Glauber dynamics of the Ising ferromagnet in a field on the cubic lattice

Every site of the cubic lattice (each site has 6 neighbours) has a spin + or −. A configuration's weight has a factor 5/4 per bond with equal spins and 2 per +. At rate 1 each site is redrawn given the rest. Bound the generator's least nonzero decay rate Δ, for all large periodic systems whose sides are multiples of 6 cells.

All bounds and ranges are rounded outwards (lower limits down, upper ones up). The percentage width comes from the printed bounds.

Dobrushin's bound. A one-site difference between two coupled copies heals at rate 1. It spreads to a neighbour no faster than its influence, the total variation by which it changes that neighbour's law. So Δ ≥ 1 − Σ influence. Throughout, outside neighbours are treated as independent, even if shared or adjacent, which only adds cases. A site's law, as one neighbour (the partner) changes, with one row for each value of its odds:
other neighbours | odds +:− without the partner | P(+) if the partner is +, − | influence (decimals rounded up)
+++++ | 3125:512 | 15625/17673, 625/753 | 0.0542
++++− | 125:32 | 625/753, 25/33 | 200/2761
+++−− | 5:2 | 25/33, 2/3 | 1/11
++−−− | 8:5 | 2/3, 32/57 | 2/19
+−−−− | 128:125 | 32/57, 512/1137 | 800/7201
−−−−− | 2048:3125 | 512/1137, 8192/23817 | 0.1064
With the largest influences rounded up, 1 − (6·0.1111) gives Δ ≥ 0.3334.

Pairs. Minus the generator is a sum H of projectors hₓ = 1 − (conditional average over site x), which commute unless adjacent, so H² ≥ H + Σ{h,h′} over bonds. Also {h,h′} ≥ −c(h + h′), with c the two sites' maximal correlation given the rest. The largest distinct values:
their odds without each other | joint weights | c²
128:125, 128:125 | [[16384,12800], [12800,15625]] | 0.01234
So the largest c equals the largest influence, and this gains nothing on Dobrushin.

The coefficient of h may depend on the other sites, which h leaves alone. An exact check shows {h,h′} + ah + a′h′ ≥ 0 with these a, listed by the site's odds without its partner, for partner +, −:
3125:512 → 0.09, 0; 125:32 → 0.11, 0.01; 128:125 → 0.19, 0.07; 2048:3125 → 0.22, 0.09; 5:2 → 0.13, 0.03; 8:5 → 0.16, 0.04
Over its bonds, a site's a add up to 6·0.09 = 0.54 amid ++++++; 0 + 5·0.11 = 0.55 amid +++++−; 2·0.01 + 4·0.13 = 0.54 amid ++++−−; 3·0.03 + 3·0.16 = 0.57 amid +++−−−; 2·0.19 + 4·0.04 = 0.54 amid ++−−−−; 5·0.07 + 0.22 = 0.57 amid +−−−−−; 6·0.09 = 0.54 amid −−−−−−. The largest possible sum is 0.57, so Δ ≥ 0.43.

Clusters. A semidefinite program shares the products in H² among the bonds and the connected sets of k sites, so that each set's Σb{h,h′} + Σah is ≥ 0 for every boundary. Then Δ ≥ 1 − Σa, summed over the sets that contain a site.
k | shapes | boundary cases | Δ ≥ (each a constant) | Δ ≥ (each a depends on the neighbours) | unknowns in the latter | seconds
2 | 1 | 21 | 0.3334 | 0.475 | 12 | 0.02
3 | 1 | 126 | 0.340 | 0.492 | 41 | 0.2
4 | 3 | 830 | 0.347 | 0.508 | 95 | 7
Without the positive products of non-neighbours, k = 4 gives 0.486.

Upper bound. Δ ≤ ⟨H²⟩/⟨H⟩ for any test function. Take Σεₓuₓ, with u = 1, −1 on +, − and ε of one sign. With dₓ = hₓuₓ, the ratio is 1 + 2Σ_bonds Re(ε*ε′)⟨dd′⟩/Σ_sites |ε|²⟨d²⟩. Each average lies between its extremes over all boundary conditions of a surrounding patch:
patch | ⟨d²⟩ | ⟨dd′⟩ | Δ ≤
12 sites (0.03 s) | 0.54 to 0.847 | −0.0836 to −0.0357 | 0.748
14 sites (0.04 s) | 0.545 to 0.823 | −0.0809 to −0.0361 | 0.737
20 sites (0.9 s) | 0.56 to 0.749 | −0.0723 to −0.0373 | 0.702
Per cell, the last is 1 + (−6·0.0373)/(0.749). So 0.508 ≤ Δ ≤ 0.702, a width of 28% of the upper bound.